Delsarte–Yudin bounds for 23 particles on the sphere S⁶ with the Hertzian repulsion max(0, 1 − r/1.7)^(5/2)

N = 23 classical particles lie on the unit sphere in ℝ⁷, and r is the chord between two. The energy E sums max(0, 1 − r/1.7)^(5/2) over all 253 pairs, and E₀ is its minimum. Particles may coincide.

Bounds are rounded outwards (lower ones down, upper ones up). Gaps and the slack on the trial come from the printed bounds, and shares of the slack are rounded so that they add up.

Write max(0, 1 − r/1.7)^(5/2) as f(t), with t = x·y = 1 − r²/2. The zonal polynomials of S⁶ are P₁ = t, P₂ = (7t² − 1)/6, P₃ = (3t³ − t)/2, P₄ = (33t⁴ − 18t² + 1)/16, P₅ = (143t⁵ − 110t³ + 15t)/48, … By the addition theorem, each structure factor S_k = 1 + (2/23) Σ_pairs P_k(t) is a sum of squares. For h = Σ c_k P_k,
E = 264.5 c₀ − 11.5 h(1) + Σ_pairs (f − h) + 11.5 Σ_(k≥1) c_k S_k,
so E₀ ≥ 264.5 c₀ − 11.5 h(1) if h ≤ f and c₁, c₂, … ≥ 0. Numerically f = 0.0380 + 0.129 P₁ + 0.183 P₂ + 0.143 P₃ + 0.0827 P₄ + 0.0589 P₅ + 0.0468 P₆ + 0.0328 P₇ + 0.0276 P₈ + … No coefficient with 1 ≤ k ≤ 20 is below −10⁻⁵.

Linear programs find h, and interval arithmetic proves h ≤ f. The dual optimum (uncertified) gives a particle w partners at each contact point t, and its first negative S_k shows the least degree worth trying next.
degree | t (w) with w ≥ 0.01 | f(t) | lower bound | next S_k ≤ −0.002 (k ≤ 14) | seconds
1 | −0.045 (22) | 0.009 | 2.18 | S₂ = −2.6 | 0.03
2 | −1 (2.2), 0.061 (19.8) | 0, 0.017 | 3.77 | S₃ = −1.8 | 0.07
3 | −0.555 (6.2), 0.155 (15.8) | 0, 0.027 | 4.8676 | – | 0.04

The best of 300 descents has, numerically, 4 kinds of site (8 + 6 + 6 + 3), with t from −0.805 to 0.295. Its S_k start 8.4×10⁻⁶, 0.0045, 0.00076, 1.3, 1.6, 0.87, 0.73, 0.98. Its verified energy gives 4.8676 ≤ E₀ ≤ 4.9264. Random positions average 9.602, so the correlation energy (the amount that the upper bound saves) is 4.676. Relative to the correlation energy, the gap is 59% at degree 1, 25% at 2 and 1.3% at 3.

A short certificate is exactly
h = 0.03341 + 0.1089 P₁ + 0.1325 P₂ + 0.0707 P₃,
with h ≤ f proved on 22 subintervals. It has h(1) = 0.34551 against f(1) = 1, so E₀ ≥ 4.8635. Its slack on the trial is 0.0629. From unrounded values, the S_k supply 12.0% of that, including S₂ (11.0%). The table shares out the rest, assigning the trial's pairs to the nearest local minimum of f − h.
t | P₁, P₂, P₃ | f | h | pairs | share of slack
−0.556 | −0.556, 0.194, 0.02 | 0 | −0.00001 | 70 | 44.0%
0.155 | 0.155, −0.139, −0.072 | 0.02686 | 0.02684 | 183 | 44.0%

The same h gives E₀ ≥ 0.016705N² − 0.172755N for every N.
N | lower | upper
21 | 3.7390 | 3.8348
22 | 4.2846 | 4.3745
23 | 4.8635 | 4.9264
24 | 5.4759 | 5.5122
25 | 6.1217 | 6.1626